Casimir inequalities for the spin-3/2 Heisenberg cross-coupled ladder

Each cell n ∈ ℤ has spins aₙ and bₙ of length 3/2 (ħ = 1), and

H = Σₙ [2 (aₙ·aₙ₊₁ + bₙ·bₙ₊₁) + 3 aₙ·bₙ + aₙ·bₙ₊₁ + bₙ·aₙ₊₁].

Bound the ground-state energy per cell, e, in exact rationals by adding angular momenta.

Bounds and percentage ranges are rounded outwards (lower ends down, upper ends up). The gap and percentages come from the printed bounds.

Averaged over n, let x = ⟨aₙ·aₙ₊₁ + bₙ·bₙ₊₁⟩/2, y = ⟨aₙ·bₙ⟩ and z = ⟨aₙ·bₙ₊₁ + bₙ·aₙ₊₁⟩/2, so that e = 4x + 3y + 2z. A block here is two groups of spins, with one coupling inside each and one between them. The pairs in a group of total length A add up to [A(A + 1) − Σs(s + 1)]/2, and groups of lengths A ≥ B have a scalar product in [−B(A + 1), AB]. A block's lowest level, averaged over its images under the lattice's symmetries, is a linear inequality on the means, and a linear program combines these.

Single bonds give x ≥ −15/4, y ≥ −15/4 and z ≥ −15/4, so e ≥ −15 − 45/4 − 15/2 = −135/4 = −33.75.

Blocks of three spins:
- (a₁ + b₁ + a₂)² ≥ 3/4 (spin ½ or more) puts its three pairs' sum at or above (3/4 − 3×15/4)/2, so x + y + z ≥ −21/4 (the last optimum had −45/4).
- With b₁ + a₂ of length 0, 1, 2 or 3, 2 a₁·(b₁ + a₂) + b₁·a₂ is at least 0 − 15/4 = −15/4, −5 − 11/4 = −31/4, −9 − 3/4 = −39/4 or −12 + 9/4 = −39/4, so 2x + 2y + z ≥ −39/4 (was −75/4).
- With a₁ + a₂ of length 0, 1, 2 or 3, 2 b₁·(a₁ + a₂) + 5 a₁·a₂ is at least 0 − 75/4 = −75/4, −5 − 55/4 = −75/4, −9 − 15/4 = −51/4 or −12 + 45/4 = −3/4, so 5x + 2y + 2z ≥ −75/4 (was −135/4).
Then e = (1/3)(x + y + z) + (2x + 2y + z) + (1/3)(5x + 2y + 2z) ≥ −7/4 − 39/4 − 25/4 = −71/4 = −17.75. An optimal point is x = −11/4, y = −7/4, z = −3/4.

Blocks of four spins:
- a₂·(a₁ + b₂ + a₃) ≥ −3/2×(9/2 + 1), so 2x + y ≥ −33/4.
- (a₁ + b₁ + a₂ + b₂)² ≥ 0 puts its six pairs' sum at or above (0 − 4×15/4)/2, so x + y + z ≥ −15/4 (was −21/4).
Then e = (2x + y) + 2(x + y + z) ≥ −33/4 − 15/2 = −63/4 = −15.75. An optimal point is x = −3, y = −9/4, z = 3/2. Such blocks of five or six gain nothing in x, y and z alone.

All two-group blocks of up to six among seven consecutive spins (ordered a₁, b₁, a₂, …), with 7 unknowns, stay at −63/4.

From above, take products of blocks in which two groups at full length are coupled to their least total spin. The projection theorem gives the moments, and a bond between blocks has their product. Periods of 1, 2, 3 and 4 cells were searched.
- Single spins, repeated every two cells: point a₁, b₂ up and b₁, a₂ down. Then x = −9/4, y = −9/4 and z = 9/4, so e ≤ −45/4 = −11.25.
- Pairs: nothing lower was found.
- Up to four spins, repeated every two cells: couple a₁ + b₂ (spin 3) with b₁ + a₂ (spin 3) to a singlet, so that, for example, ⟨a₁·b₁⟩ = −3. Then x = (−2×3 + 2×0)/4 = −3/2, y = −3 and z = (2×9/4 + 2×0)/4 = 9/8, so e ≤ −51/4 = −12.75.

Numerically, locally translation-invariant density matrices on 6 spins certify e ≥ −14.787 (0.7 s for the best cluster tried), and a matrix-product state of bond dimension 32 certifies e ≤ −14.418 (2 s). The gap between the rational bounds −63/4 and −51/4 is 3.00, about 21% of |e| ≈ 14.418. By the numerical bounds, the rational lower bound's own error is 32 to 45% of that gap.

The matrix-product state has x = −2.328, y = −3.011 and z = 1.964 (uncertified). Its excess over −63/4, which includes its own error, is the sum of each inequality's slack times its multiplier:

inequality | slack | multiplier | product
2x + y ≥ −33/4 | 0.583 | 1 | 0.583
x + y + z ≥ −15/4 | 0.375 | 2 | 0.750

These products, from the rounded means, add up to 1.333.

With coupling J on the z bonds, e = 4x + 3y + 2Jz. Other blocks then matter too:
- a₂·(a₁ + a₃) ≥ −3/2×(3 + 1), so x ≥ −3.
- With a₂ + b₂ of length 0, 1, 2 or 3, 3 (a₂ + b₂)·(a₁ + b₁ + a₃ + b₃) + 7 a₂·b₂ is at least 0 − 105/4 = −105/4, −21 − 77/4 = −161/4, −42 − 21/4 = −189/4 or −63 + 63/4 = −189/4, so 12x + 7y + 12z ≥ −189/4.
- b₂·(a₁ + a₃) ≥ −3/2×(3 + 1), so z ≥ −3.

J | optimal x, y, z | e ≥
0 to 1 | −9/4, −15/4, 9/4 | −81/4 + (9/2)J
1 to 3/2 | −3, −9/4, 3/2 | −75/4 + 3J
3/2 to 2 | −3, 9/20, −6/5 | −213/20 − (12/5)J
2 to 12 | −6/5, 9/20, −3 | −69/20 − 6J